Exactly solvable pieces for the spin-1/2 Heisenberg model on a 1/4-depleted simple cubic lattice, J = (1/2, 1/2, 3/4, 1)

Spins 1/2 sit on an infinite simple cubic lattice with 1/4 of its sites removed. Its 3D cell has six sites (A1, A2, B1, B2, C1, C2), and B1(1,0,0) is B1 shifted by (1,0,0) cells. Each cell's 14 bonds form four symmetry classes:
class 1, J₁ = 1/2: A1–B1, A1–B1(1,0,0), A2–B2, A2–B2(−1,0,0) (making chains)
class 2, J₂ = 1/2: B1–B2(0,1,0), B1–B2(−1,1,0) (making chains)
class 3, J₃ = 3/4: A1–C2, A1–C2(1,0,0), A2–C1, A2–C1(−1,0,0) (making chains)
class 4, J₄ = 1: A1–C1, A1–C1(0,0,−1), A2–C2, A2–C2(0,0,1) (making chains)
H = Σ J Sᵢ·Sⱼ counts each bond once, with ħ = 1. Bound the ground-state energy per site, e.

Decimal bounds are rounded outwards (lower ones down, upper ones up). Gaps and percentages come from the printed numbers.

Let cₖ be the mean of ⟨S·S⟩ over class k. The classes have 2/3, 1/3, 2/3 and 2/3 bonds per site, so e = (1/3)c₁ + (1/6)c₂ + (1/2)c₃ + (2/3)c₄. An operator inequality on a small piece, averaged over its symmetry copies, constrains c₁, c₂, c₃ and c₄ in any state. Minimizing e under such constraints gives a lower bound. A piece's sites are numbered as listed, and a sum of spins shares its letter with its quantum number.

Single bonds allow −3/4 ≤ c₁, c₂, c₃, c₄ ≤ 1/4, so e ≥ −5/4, with the optimum c = (−3/4, −3/4, −3/4, −3/4).

Stars.
(a) On the four-arm star {A1, B1, C1, B1(1,0,0), C1(0,0,−1)}, K = S₂+S₃+S₄+S₅ and T = S₁+K give S₁·K = (1/2)T(T+1) − (1/2)K(K+1) − 3/8, with minimum −3/2 at (K, T) = (2, 3/2) (next −1 at (1, 1/2), then 0 at (0, 1/2)). Its bonds 1–2, 1–4 (class 1) and 1–3, 1–5 (class 4) give 2c₁ + 2c₄ ≥ −3/2, which the last optimum's −3 violates.
(b) The four-arm star {A1, C1, C2, C1(0,0,−1), C2(1,0,0)} has the levels of (a). Its bonds 1–3, 1–5 (class 3) and 1–2, 1–4 (class 4) give 2c₃ + 2c₄ ≥ −3/2, which the last optimum's −3 violates.
(c) The four-arm star {B1, A1, A1(−1,0,0), B2(0,1,0), B2(−1,1,0)} has the levels of (a). Its bonds 1–2, 1–3 (class 1) and 1–4, 1–5 (class 2) give 2c₁ + 2c₂ ≥ −3/2, which the last optimum's −3 violates.
By (a), (b) and (c), e = (1/12)(2c₁ + 2c₄) + (1/4)(2c₃ + 2c₄) + (1/12)(2c₁ + 2c₂) ≥ −1/8 − 3/8 − 1/8 = −5/8, now at c = (−1/4, −1/2, −1/4, −1/2).

Complete multipartite pieces.
(d) On the square {A1, A2, C1, C2} (opposite corners first), K = S₁+S₂, L = S₃+S₄ and T = K+L give K·L = (1/2)T(T+1) − (1/2)L(L+1) − (1/2)K(K+1), with minimum −2 at (K, L, T) = (1, 1, 0) (next −1 at (1, 1, 1)). Its bonds 1–4, 2–3 (class 3) and 1–3, 2–4 (class 4) give 2c₃ + 2c₄ ≥ −2, which the last optimum's −3/2 satisfies.
They gain nothing, as c = (−1/4, −1/2, −1/4, −1/2) still satisfies all 3 inequalities kept for these pieces. The others are 2c₁ + 2c₃ ≥ −2, from equal weights on the square {A1, A1(1,0,0), B1(1,0,0), C2(1,0,0)} (opposite corners first); and 2c₁ + 2c₂ ≥ −2, from equal weights on the square {A1, B2(0,1,0), B1, B1(1,0,0)} (opposite corners first).

Trial states give upper bounds.
Put B1, B2, C1 and C2 down and A1 and A2 up, reversing with each step along the second axis. Then 4 of 4, 2 of 2, 4 of 4 and 4 of 4 bonds are antiparallel, so c = (−1/4, −1/4, −1/4, −1/4) and e ≤ −5/12 < −0.4166.
On each antiparallel bond, with i up and j down, now apply exp(−2iθ SˣᵢSʸⱼ), and write s = sin θ, u = cos θ. These gates commute, and a partner of spin S shortens a site's mean spin by u^(2S). Summing 2S over a site's partners gives m = 6 (A1, A2) and 4 (B1, B2, C1, C2). With g = uᵐ⁻¹, a gated bond's ⟨S·S⟩ is multiplied by gᵢgⱼ + s(gᵢ + gⱼ):
  c₁ = −(1/4)u⁸ − (1/4)su³ − (1/4)su⁵
  c₂ = −(1/4)u⁶ − (1/2)su³
  c₃ = −(1/4)u⁸ − (1/4)su³ − (1/4)su⁵
  c₄ = −(1/4)u⁸ − (1/4)su³ − (1/4)su⁵
At s = 0.22, c ≈ (−0.3046, −0.3175, −0.3046, −0.3046) and e ≤ −0.5098.

Each row keeps the pieces above it, except in the last column. Gaps run from the exact fractions above to the −0.5098 of the gated state, relative to its magnitude.
pieces added | inequalities kept for these pieces (the strongest for each left side) | e ≥ | gap | e ≥ from these and single bonds
single bonds | 8 | −1.2500 | 145% | −1.2500
stars | 20 | −0.6250 | 23% | −0.6250
complete multipartite pieces | 3 | −0.6250 | 23% | −0.9167
The last column also rests on:
  for complete multipartite pieces, e = (1/6)c₁ + (1/6)c₄ + (1/4)(2c₃ + 2c₄) + (1/12)(2c₁ + 2c₂) ≥ −1/8 − 1/8 − 1/2 − 1/6 = −11/12
Of the inequalities kept in all rows together, 17 aren't printed above, as no bound in the table needs them.

So −0.6250 ≤ e ≤ −0.5098. The gated state leaves slack 0.2816 in (a), 0.2816 in (b) and 0.2558 in (c). Multiplied by 1/12, 1/4 and 1/12, that is 20%, 61% and 19% of the gap of 0.1152. With e ≤ −0.5098, single bonds and the lettered inequalities force c₃ ≤ 0.231; c₄ ≤ 0.173.